NH⁷⁺ at a bond length of 0.2: bounding the mean distance from the nucleus of charge 1 from both sides by a moment bootstrap

An electron moves around two fixed nuclei on the z axis: A, of charge 7, at z = −0.1, and B, of charge 1, at z = 0.1. Its distances are a from A and b from B. E is the ground-state energy. In atomic units, without the constant Coulomb energy between A and B,
  H = −∇²/2 + V, with V = −7/a − 1/b.
Take it as known from a trial state that E ≤ −28.9034. The trial state's other means are not bounds, however. The task is to bound the mean distance from the nucleus of charge 1 in the exact state, without a basis set.

The configurations are |a − b| ≤ 0.2 ≤ a + b. Let c = (a² + b² − 0.04)/(2ab), the cosine of the angle between the directions to A and B. The lowest state is unique and has no nodes, so it is a function of a and b. With Δ = ∇²,
  |∇a|² = 1, |∇b|² = 1, ∇a·∇b = c, Δa = 2/a, Δb = 2/b.
The quantity to bound is the mean of O = b. In the trial state, which comes from a large variational calculation, this mean is about 0.276 (computed).

Let ψ be the lowest state, ⟨X⟩ the mean of X with weight |ψ|², and g = ∇ ln ψ. For any function f, ⟨f(H − E)⟩ = 0, which after integrating by parts reads
  ⟨f|g|²/2 + f(V − E) − Δf/4⟩ = 0.
For any vector field Y, integrating by parts gives
  ⟨Y·g + div Y/2⟩ = 0,
where div(h∇v) = ∇h·∇v + hΔv. Here Y and ∇f must stay bounded near the charges, have no jumps, and grow at most like a power, so that no boundary term is left. The bootstrap keeps a few of these identities, forgets that they come from a wave function, and allows any probability distribution of the configuration and of g that satisfies them. The bound is the most extreme mean of any allowed distribution. An identity that this distribution already satisfies can't improve it alone. One that it violates may not either, if other distributions tie with it. To prove a bound, add the identities with multipliers, so that f and Y become sums. Completing the square in g gives
  ⟨f(V − E) − Δf/4 + div Y/2 − |Y|²/(2f)⟩ ≤ 0, provided that f ≥ 0.
As f ≥ 0, this stays true with E raised to −28.9034. Call the function in these brackets U. Then if O + U ≥ C everywhere, ⟨O⟩ ≥ C, and if O − U ≤ C everywhere, ⟨O⟩ ≤ C. “Proved” means that this was verified rigorously for all configurations by Bernstein subdivision. Proved bounds are rounded outwards. Limits are for ε → 0⁺, and a vanishing probability can still add to a mean that is large there. The distributions are rounded, so they meet even the kept identities only to within about 3% of their terms.

Each round scans a list of 26 simple identities for single additions, taking each f with its matching Y. It also looks for groups, by adding all the identities up to some degree and, if they gain, dropping the least useful in turn. It sets aside additions that gain too little, are numerically doubtful, or would bring more than 6 new identities or 14 in all. Of the rest it keeps the one with the largest estimate of ln(old gap/new gap)/(n + 1), even if another has a better bound. Here n is the number of identities added, and the gap is to the trial state's mean of O. Any other additions shown are picked afterwards, and only if their bounds are worse and don't nearly tie. The tests on the distributions also come afterwards, and play no part in the choice.

First the lower bound. Start with (1), (2) and (3):
  (1) f = 1: ⟨|g|²⟩/2 − 7⟨1/a⟩ − ⟨1/b⟩ − E = 0.
  (2) Y = ∇a: ⟨∇a·g⟩ + ⟨1/a⟩ = 0.
  (3) Y = ∇b: ⟨∇b·g⟩ + ⟨1/b⟩ = 0.
With f = 0.0028 and Y = 0.02∇a + 0.01∇b, ⟨O⟩ ≥ 0.091 is proved.
The allowed distribution with the smallest ⟨O⟩ is about this one (computed), which no wave function has:
  probability 1 at a = 0.295, b = 0.095 (on the axis, on the side of B), with g = −7.14∇a − 3.57∇b
  probability 7.1ε at a = ε, b = 0.2 + ε (at A), with g = −7.14∇a − 3.57∇b

Round 1. Some of the candidate identities, tested on this distribution with E = −28.9034:
  (4) f = b: ⟨b|g|²⟩/2 − ⟨1/b⟩/2 − 1 − 7⟨b/a⟩ − E⟨b⟩ = 0.
    Here the left side is 5.4 − 5.3 − 1.0 − 12.2 + 2.7 ≈ −10.4.
  (5) Y = b∇a: ⟨b∇a·g⟩ + ⟨b/a⟩ + ⟨c⟩/2 = 0.
    Here the left side is −1.02 + 1.74 + 0.50 ≈ 1.22.
  (6) Y = a∇a: ⟨a∇a·g⟩ + 3/2 = 0.
    Here the left side is −3.16 + 1.50 ≈ −1.66.
  (7) f = ab: ⟨ab|g|²⟩/2 − ⟨a/b⟩/2 − ⟨b/a⟩/2 − ⟨a⟩ − 7⟨b⟩ − ⟨c⟩/2 − E⟨ab⟩ = 0.
    Here the left side is 1.61 − 1.55 − 0.87 − 0.30 − 0.67 − 0.50 + 0.81 ≈ −1.47.
  (8) Y = ab∇a: ⟨ab∇a·g⟩ + 3⟨b⟩/2 + ⟨ac⟩/2 = 0.
    Here the left side is −0.300 + 0.143 + 0.148 ≈ −0.009.
  (9) Y = ab∇b: ⟨ab∇b·g⟩ + 3⟨a⟩/2 + ⟨bc⟩/2 = 0.
    Here the left side is −0.300 + 0.443 + 0.048 ≈ 0.191.
  (10) f = a²b: ⟨a²b|g|²⟩/2 − ⟨a²/b⟩/2 − 3⟨b⟩/2 − ⟨a²⟩ − 7⟨ab⟩ − ⟨ac⟩ − E⟨a²b⟩ = 0.
    Here the left side is 0.474 − 0.458 − 0.143 − 0.087 − 0.196 − 0.295 + 0.239 ≈ −0.466.
  (11) Y = a²b∇a: ⟨a²b∇a·g⟩ + 2⟨ab⟩ + ⟨a²c⟩/2 = 0.
    Here the left side is −0.0885 + 0.0561 + 0.0435 ≈ 0.0111.
  (12) Y = a²b∇b: ⟨a²b∇b·g⟩ + 3⟨a²⟩/2 + ⟨abc⟩ = 0.
    Here the left side is −0.089 + 0.131 + 0.028 ≈ 0.070.
  (13) f = a: ⟨a|g|²⟩/2 − ⟨1/a⟩/2 − 7 − ⟨a/b⟩ − E⟨a⟩ = 0.
    Here the left side is 16.9 − 5.2 − 7.0 − 3.1 + 8.5 ≈ 10.1.
  (14) Y = a∇b: ⟨a∇b·g⟩ + ⟨a/b⟩ + ⟨c⟩/2 = 0.
    Here the left side is −3.16 + 3.11 + 0.50 ≈ 0.45.
Adding identities to those kept so far would give (computed):
  (4), (5) and (6): ⟨O⟩ ≥ 0.239
  (7), (8) and (9): ⟨O⟩ ≥ 0.155
  (10), (11) and (12): ⟨O⟩ ≥ 0.171
  (6), (13) and (14): ⟨O⟩ ≥ 0.210
Keep (4), (5) and (6). Leaving one of them out would give, for example (computed):
  (4) and (6) alone: ⟨O⟩ ≥ 0.137
  (4) and (5) alone: ⟨O⟩ ≥ 0.177
With f = 0.0233 + 0.0187b and Y = (0.13 − 0.06a + 0.3b)∇a + 0.044∇b, ⟨O⟩ ≥ 0.237 is proved.
The allowed distribution with the smallest ⟨O⟩ is about this one (computed), which no wave function has:
  probability 0.64 at a = 0.107, b = 0.211 (on the side of A), with g = −6.86∇a − 1.6∇b
  probability 0.2 at a = 0.3, b = 0.1 (on the axis, on the side of B), with g = −5.64∇a − 1.75∇b
  probability 0.16 at a = 0.156, b = 0.356 (on the axis, on the side of A), with g = −7.59∇a − 1.5∇b
  probability 0.026ε at a = 1/ε, b = 1/ε + 0.2 (far away, on the axis, on the side of A), with g = −12.8∇a

Round 2. Some of the candidate identities, tested on this distribution with E = −28.9034:
  (13) as above.
    Here the left side is 6.76 − 3.84 − 7.00 − 0.99 + 5.19 ≈ 0.12.
  (14) as above.
    Here the left side is −1.28 + 0.99 + 0.29 ≈ 0.00.
  (15) f = a²: ⟨a²|g|²⟩/2 − 3/2 − ⟨a²/b⟩ − 7⟨a⟩ − E⟨a²⟩ = 0.
    Here the left side tends to +∞.
  (16) Y = a²∇b: ⟨a²∇b·g⟩ + ⟨a²/b⟩ + ⟨ac⟩ = 0.
    Here the left side tends to −∞.
  (17) Y = b∇b: ⟨b∇b·g⟩ + 3/2 = 0.
    Here the left side is −1.54 + 1.50 ≈ −0.04.
  (18) Y = a²∇a: ⟨a²∇a·g⟩ + 2⟨a⟩ = 0.
    Here the left side tends to −∞.
  (7) as above.
    Here the left side tends to +∞.
  (8) as above.
    Here the left side tends to −∞.
  (9) as above.
    Here the left side tends to −∞.
Adding identities to those kept so far would give (computed):
  (13) and (14): no gain (meaning under about 1% of what is left to gain)
  (14): no gain
  (17): no gain
  (15), (16) and (18): ⟨O⟩ ≥ 0.253
  (7), (8) and (9): ⟨O⟩ ≥ 0.248
Keep (15), (16) and (18). Leaving one of them out would give, for example (computed):
  (15) and (16) alone: ⟨O⟩ ≥ 0.251
  (15) and (18) alone: ⟨O⟩ ≥ 0.243
With f = 0.04167 − 0.0305b + 0.018a² and Y = (0.269 + 0.006a − 0.1b − 0.2a²)∇a + (0.0187 + 0.3a²)∇b, ⟨O⟩ ≥ 0.252 is proved.
The allowed distribution with the smallest ⟨O⟩ is about this one (computed), which no wave function has:
  probability 0.612 at a = 0.18, b = 0.165 (on the side of B), with g = −6.64∇a − 0.76∇b
  probability 0.33 at a = 0.168, b = 0.368 (on the axis, on the side of A), with g = −7.35∇a − 0.88∇b
  probability 0.034 at a = 0.67, b = 0.87 (on the axis, on the side of A), with g = −4.15∇a − 6.61∇b
  probability 0.024 at a = 0.26, b = 0.06 (on the axis, on the side of B), with g = −6.11∇a − 0.95∇b
  probability 1.9ε at a = ε, b = 0.2 + ε (at A), with g = −7∇a − 0.53∇b

Round 3. Some of the candidate identities, tested on this distribution with E = −28.9034:
  (7) as above.
    Here the left side is 2.28 − 0.47 − 0.86 − 0.19 − 1.77 − 0.30 + 1.70 ≈ 0.39.
  (8) as above.
    Here the left side is −0.509 + 0.380 + 0.060 ≈ −0.069.
  (9) as above.
    Here the left side is −0.437 + 0.292 + 0.093 ≈ −0.052.
  (17) as above.
    Here the left side is −1.63 + 1.50 ≈ −0.13.
  (14) as above.
    Here the left side is −1.07 + 0.95 + 0.30 ≈ 0.18.
Adding identities to those kept so far would give (computed):
  (7), (8) and (9): ⟨O⟩ ≥ 0.2627
  (17): no gain
  (14): ⟨O⟩ ≥ 0.2641
Keep (14). With f = 0.05964 − 0.0473b + 0.013a² and Y = (0.412 + 0.02a − 0.3b − 0.4a²)∇a + (0.0006 + 0.11a + 0.4a²)∇b, ⟨O⟩ ≥ 0.2639 is proved.
The allowed distribution with the smallest ⟨O⟩ is about this one (computed), which no wave function has:
  probability 0.52 at a = 0.133, b = 0.177 (on the side of A), with g = −6.88∇a − 0.43∇b
  probability 0.23 at a = 0.33, b = 0.53 (on the axis, on the side of A), with g = −6∇a − 2.24∇b
  probability 0.13 at a = 0.36, b = 0.16 (on the axis, on the side of B), with g = −5.94∇a − 1.7∇b
  probability 0.12 at a = 0.05, b = 0.25 (on the axis, on the side of A), with g = −7.04∇a − 0.15∇b

Round 4. Some of the candidate identities, tested on this distribution with E = −28.9034:
  (13) as above.
    Here the left side is 5.78 − 3.68 − 7.00 − 0.85 + 5.72 ≈ −0.03.
  (10) as above.
    Here the left side is 0.571 − 0.103 − 0.397 − 0.051 − 0.430 − 0.142 + 0.511 ≈ −0.041.
  (11) as above.
    Here the left side is −0.142 + 0.123 + 0.022 ≈ 0.003.
  (12) as above.
    Here the left side is −0.133 + 0.077 + 0.052 ≈ −0.004.
  (7) as above.
    Here the left side is 1.92 − 0.43 − 0.86 − 0.20 − 1.85 − 0.29 + 1.78 ≈ 0.07.
  (8) as above.
    Here the left side is −0.485 + 0.397 + 0.071 ≈ −0.017.
  (9) as above.
    Here the left side is −0.421 + 0.297 + 0.095 ≈ −0.029.
Adding identities to those kept so far would give (computed):
  (13): ⟨O⟩ ≥ 0.2647
  (10), (11) and (12): ⟨O⟩ ≥ 0.2706
  (7), (8) and (9): ⟨O⟩ ≥ 0.2690
Keep (10), (11) and (12). Leaving one of them out would give, for example (computed):
  (10) and (12) alone: ⟨O⟩ ≥ 0.2649
  (10) and (11) alone: ⟨O⟩ ≥ 0.2672
With f = 0.07084 − 0.0502b − 0.014a² + 0.0264a²b and Y = (0.472 − 0.061a − 0.23b − 0.55a² + 1.2a²b)∇a + (0.0106 + 0.11a + 0.35a² − a²b)∇b, ⟨O⟩ ≥ 0.2704 is proved.

Now the upper bound. Start with (1), (2) and (3).
No bound is found with these alone, so the search first adds (19), (20) and (21):
  (19) f = b²: ⟨b²|g|²⟩/2 − 3/2 − 7⟨b²/a⟩ − ⟨b⟩ − E⟨b²⟩ = 0.
  (20) Y = b²∇a: ⟨b²∇a·g⟩ + ⟨b²/a⟩ + ⟨bc⟩ = 0.
  (21) Y = b²∇b: ⟨b²∇b·g⟩ + 2⟨b⟩ = 0.
With f = 0.00694 + 0.1216b² and Y = (0.053 + 0.77b²)∇a + (0.007 + 0.13b²)∇b, ⟨O⟩ ≤ 0.2895 is proved.
The allowed distribution with the largest ⟨O⟩ is about this one (computed), which no wave function has:
  probability 0.57 at a = 0.099, b = 0.207 (on the side of A), with g = −7.08∇a − ∇b
  probability 0.31 at a = 0.234, b = 0.366 (on the side of A), with g = −6.72∇a − 1.1∇b
  probability 0.12 at a = 0.29, b = 0.49 (on the axis, on the side of A), with g = −6.58∇a − 1.1∇b
  probability ε at a = 0.2 + ε, b = ε (at B), with g = −7.64∇a − ∇b

Round 1. Some of the candidate identities, tested on this distribution with E = −28.9034:
  (16) as above.
    Here the left side is −0.213 + 0.134 + 0.115 ≈ 0.036.
  (5) as above.
    Here the left side is −2.19 + 1.88 + 0.28 ≈ −0.03.
  (17) as above.
    Here the left side is −1.61 + 1.50 ≈ −0.11.
  (13) as above.
    Here the left side is 4.74 − 3.75 − 7.00 − 0.74 + 4.73 ≈ −2.02.
  (9) as above.
    Here the left side is −0.352 + 0.246 + 0.097 ≈ −0.009.
Adding identities to those kept so far would give (computed):
  (16): ⟨O⟩ ≤ 0.2884
  (5): ⟨O⟩ ≤ 0.2887
  (13) and (17): ⟨O⟩ ≤ 0.2812
  (9): no gain
Keep (13) and (17). Leaving one of them out would give, for example (computed):
  (17) alone: ⟨O⟩ ≤ 0.2878
  (13) alone: ⟨O⟩ ≤ 0.2848
With f = 0.009 − 0.0029a + 0.1054b² and Y = (0.068 + 0.58b²)∇a + (0.0085 − 0.05b + 0.215b²)∇b, ⟨O⟩ ≤ 0.2815 is proved.
One more round was tried, but did not end in a better proved bound.

Together, 0.2704 ≤ ⟨O⟩ ≤ 0.2815.